Bottom of the lowest band, from local energies, in a body-centred orthorhombic lattice with space group Imm2

A particle in the infinite continuum has H = −∇² + V, where

V = 2 C₁ − 2 C₂ − 1.5 C₃
C₁ = cos x cos y
C₂ = cos y cos z
C₃ = cos x sin z

The coordinates are the phases bᵢ·r of the conventional cell's reciprocal basis, so ∇² = ∂x² + 0.75∂y² + 1.25∂z², with energies in units of ħ²b₁²/2m. Reciprocal vectors G = (h, j, l) have integer entries with h + j + l even, and |G|² = h² + 0.75j² + 1.25l². Bound the least energy E₀, which is measured from V's mean.

Bounds and percentage ranges are rounded outwards (lower limits down, upper ones up). Percentages come from the printed numbers.

Term by term V ≥ −(2×1 + 2×1 + 1.5×1) = −5.5, and subdividing the cell proves V ≥ v = −4.51. To improve on E₀ ≥ −4.51, write H = (∇ + ∇S)†·(∇ + ∇S) + ε, with S real and periodic. Here ε = V + ∇²S − |∇S|² is the local energy of exp(−S). The first term is nonnegative and annihilates exp(−S), so min ε ≤ E₀ ≤ max ε (Barta).

Build S from C₁, C₂ and C₃. Each symmetrized wave C below has −∇²C = tC, so its coefficient in ∇Cᵢ·∇Cⱼ is that in CᵢCⱼ times (tᵢ + tⱼ − t)/2.

wave | t | size at most
C₁ | 1.75 | 1
C₂ | 2 | 1
C₃ | 2.25 | 1
C₄ = cos y sin z | 2 | 1
C₅ = cos x cos z | 2.25 | 1
C₆ = cos 2y | 3 | 1
C₇ = cos 2x | 4 | 1
C₈ = cos 2z | 5 | 1
C₉ = cos x cos 2y cos z | 5.25 | 1
C₁₀ = cos 2x cos y sin z | 6 | 1
C₁₁ = cos x cos y sin 2z | 6.75 | 1
C₁₂ = cos 2x cos 2y | 7 | 1
C₁₃ = cos 2y cos 2z | 8 | 1
C₁₄ = cos 2x cos 2z | 9 | 1

C₁² = 1/4 + (1/4) C₆ + (1/4) C₇ + (1/4) C₁₂, so |∇C₁|² = 7/16 + (1/16) C₆ − (1/16) C₇ − (7/16) C₁₂
C₁C₂ = (1/2) C₅ + (1/2) C₉, so ∇C₁·∇C₂ = (3/8) C₅ − (3/8) C₉
C₁C₃ = (1/2) C₄ + (1/2) C₁₀, so ∇C₁·∇C₃ = (1/2) C₄ − (1/2) C₁₀
C₂² = 1/4 + (1/4) C₆ + (1/4) C₈ + (1/4) C₁₃, so |∇C₂|² = 1/2 + (1/8) C₆ − (1/8) C₈ − (1/2) C₁₃
C₂C₃ = (1/2) C₁₁, so ∇C₂·∇C₃ = −(5/8) C₁₁
C₃² = 1/4 + (1/4) C₇ − (1/4) C₈ − (1/4) C₁₄, so |∇C₃|² = 9/16 + (1/16) C₇ + (1/16) C₈ + (9/16) C₁₄

For S = s₁C₁ + s₂C₂ + s₃C₃, ε has mean −0.4375 s₁² − 0.5 s₂² − 0.5625 s₃², and its terms include C₁ times 2 − 1.75 s₁, C₂ times −2 − 2 s₂ and C₃ times −1.5 − 2.25 s₃.

The coefficients 8/7, −1 and −2/3 would make ∇²S cancel V. Tuned for a term-by-term estimate, S = −0.47 C₂ − 0.66 C₃ gives
ε = −0.355475 + 2 C₁ − 1.06 C₂ − 0.015 C₃ − 0.0276125 C₆ − 0.027225 C₇ + 0.0003875 C₈ + 0.38775 C₁₁ + 0.11045 C₁₃ − 0.245025 C₁₄.
The waves add up to at most 3.874 in size, so E₀ ≥ −4.23.

Tuned for the true minimum, S = 0.61 C₁ − 0.57 C₂ − 0.44 C₃ gives
ε = −0.43414375 + 0.9325 C₁ − 0.86 C₂ − 0.51 C₃ + 0.2684 C₄ + 0.260775 C₅ − 0.06386875 C₆ + 0.01115625 C₇ + 0.0285125 C₈ − 0.260775 C₉ − 0.2684 C₁₀ + 0.3135 C₁₁ + 0.16279375 C₁₂ + 0.16245 C₁₃ − 0.1089 C₁₄.
At (0, π, π), ε ≈ −2.03, and subdivision proves −2.06 ≤ ε ≤ 2.0 everywhere.

Since min ε is concave in S, it can be maximized numerically, and then proved by subdivision. The listed waves join S in order of their terms' sizes in the last ε above. The shortfall is measured from the upper end of −1.365 ≤ E₀ ≤ −1.364, which Ritz's method and a Schur complement give in 679 fully symmetric functions (the ground state is positive, so it has that symmetry).

waves in S | rounded coefficients of C₁, C₂, C₃ | E₀ ≥ | relative shortfall | time
C₁, C₂ and C₃ | 0.62, −0.57, −0.45 | −2.06 | 51% | 75 ms
+ C₄, C₁₁ | 0.76, −0.50, −0.27 | −1.98 | 45% | 0.2 s
+ C₅, C₉, C₁₀ | 0.80, −0.69, −0.42 | −1.74 | 28% | 0.5 s
+ C₆, C₇, C₈, C₁₂, C₁₃, C₁₄ | 0.89, −0.71, −0.50 | −1.55 | 14% | 2.1 s
+ 14 more from the previous row's ε | 0.96, −0.77, −0.53 | −1.48 | 8.5% | 0.8 s

Second-order perturbation theory gives −2²×(1/4)/1.75 − 2²×(1/4)/2 − 1.5²×(1/4)/2.25 ≈ −1.3214, which is provably too high, by 3.1% to 3.2% of |E₀|.

Scale V by λ, and compare the first row's bound and relative shortfall with those of the Schur complement on the 6 functions of least t, which lowers λV among the rest to a floor proved afresh for each λ. Barta's bounds use the unrounded coefficients.

λ | E₀ at most | floor of λV | rounded coefficients in S | Barta | Schur
0.25 | −0.08398 | −1.13 | 0.23, −0.22, −0.16 | −0.2344 (179%) | −0.08471 (0.87%)
1 | −1.364 | −4.51 | 0.62, −0.57, −0.45 | −2.06 (51%) | −2.16 (58%)
4 | −11.1 | −18.1 | 1.4, −1.3, −1.0 | −12.3 (11%) | −17.5 (58%)
16 | −57.9 | −72.1 | 3.0, −2.8, −2.1 | −59.5 (2.8%) | −80.6 (39%)

Barta's bound is the higher only at λ = 1, 4 and 16.